Anharmonic zero-point energy of ClNS

In dimensionless normal coordinates q ∈ ℝ³, without rotational and Coriolis terms, model ClNS by H = Σωᵢ(pᵢ² + qᵢ²)/2 + V₃ + V₄ + 0.015Σqᵢ⁶, with pᵢ = −i∂ᵢ. In cm⁻¹, ω₁ = 1073 (N–S stretch), ω₂ = 474 (N–Cl stretch) and ω₃ = 301 (mixed), and

V₃ = −63q₁³ + 35q₁²q₂ + 7.2q₁²q₃ + 36q₁q₂² + 6.5q₁q₃² − 19q₂³ − 36q₂²q₃ − 26q₂q₃² − 16q₃³,
V₄ = 4.7q₁⁴ − 4.9q₁³q₂ − 5.4q₁²q₂² + 7.2q₁²q₂q₃ + 0.085q₁²q₃² − 8.5q₁q₂²q₃ − 5.6q₁q₂q₃² + 1.4q₂⁴ + 6.6q₂³q₃ + 9.8q₂²q₃² + 4.6q₂q₃³ + q₃⁴.

These are the leading terms, rounded, of a fit to B3LYP/def2-TZVPP gradients, and the sextic wall is added by hand. Bound the lowest eigenvalue E. All claims are about this model, not about experiment.

Bounds, including any figure marked "at least", are rounded outwards (lower ones down, upper ones up), and the threshold for t is rounded up. Widths and percentages come from the printed numbers.

The wall is needed. Without it, the potential along q = t(1, 1, 0) is 773.5t² − 11t³ − 4.2t⁴, negative beyond t = 12.4, so a wave packet moved out there has arbitrarily low energy.

The harmonic ground state has energy 924, plus ¾(4.7 + 1.4 + 1) + ¼(−5.4 + 0.085 + 9.8) = 6.44625 from V₄ and 0.084375 from the wall. So E ≤ 930.530625. At second order, V₃'s mean slopes lower this by 73.25²/2146 + 24²/948 + 38.4²/602 = 5.557, and its three-quantum states by 2.033 (0.925 from q₁³). The result, 922.941, is no bound.

For polynomials Wᵢ(q), ‖(∂ᵢ + Wᵢ)ψ‖² ≥ 0 says that pᵢ² ≥ ∂ᵢWᵢ − Wᵢ². So E ≥ L if the potential plus Σωᵢ(∂ᵢWᵢ − Wᵢ²)/2 − L is a sum of squares. A semidefinite program finds W and a Gram matrix of size 20, which are then made exact and checked. The slack is the distance from L to the best upper bound, 923.30, relative to the 7.23 by which the harmonic state lies above that.

terms in Wᵢ | coefficients | L | slack | time
linear | 12 | 572.2 | 4860% | 100 ms
linear, and qᵢ², qᵢ³ | 18 | 863.4 | 828% | 100 ms
any quadratic (without qᵢ³) | 30 | 743.0 | 2490% | 100 ms
cubic in qᵢ and one other mode | 48 | 920.1 | 44% | 100 ms
any cubic | 60 | 921.1 | 30% | 200 ms

Ritz's method gives E ≤ 925.07 with up to 2 quanta (10 states), 923.32 with up to 4 quanta (35 states) and 923.30 with up to 6 quanta (84 states). Up to 14 quanta change none of these digits.

The last certificate's largest terms are

W₁ ≈ q₁ − 0.058q₁² − 0.045 + 0.028q₁q₂ + 0.012q₂²
W₂ ≈ 1.001q₂ − 0.051q₂q₃ + 0.047q₁q₂ − 0.038q₂² − 0.023
W₃ ≈ 1.003q₃ − 0.086 − 0.051q₃² − 0.049q₂q₃ − 0.033q₂²

To first order, −63q₁³ calls for 3·(−63)/3219 = −0.059 as the coefficient of q₁² in W₁; the optimum has −0.058. The dual program is a relaxation: it minimizes the energy over moments of q that obey just these inequalities. The next table gives the fall in L when one Wᵢ alone is kept linear, and uncertified moments for linear W / cubic W / the best Ritz state.

mode | loss | ⟨q⟩ | ⟨q²⟩ | ⟨q⁴⟩
1 (1073) | 160 | 0.005 / 0.068 / 0.068 | 0.776 / 0.509 / 0.508 | 76.68 / 0.63 / 0.78
2 (474) | 30 | −0.051 / 0.047 / 0.045 | 1.104 / 0.508 / 0.504 | 115.07 / 0.68 / 0.77
3 (301) | 23 | 0.121 / 0.123 / 0.120 | 1.050 / 0.522 / 0.516 | 49.71 / 0.72 / 0.81

Of the first row's slack, the second row (one-mode terms) removes 83%, and the fourth (those and pairs of modes) 99.09%. For this model of ClNS, 921.1 ≤ E ≤ 923.30, a width of 0.24% of E. The harmonic value 924 is too high by at least 0.70, and the second-order one is not excluded. With the wall raised from 0.015, the same methods give [921.8, 923.5] (width 1.7) at 0.045 and [922.9, 924.2] (width 1.3) at 0.15.

Gaps and ratios use the printed bounds unless stated. Intermediate decimals and uncertified values are each rounded from full precision, but the second-order result uses the printed terms. The final lower bound is the row 'any cubic', and needs its whole certificate, not just the terms printed.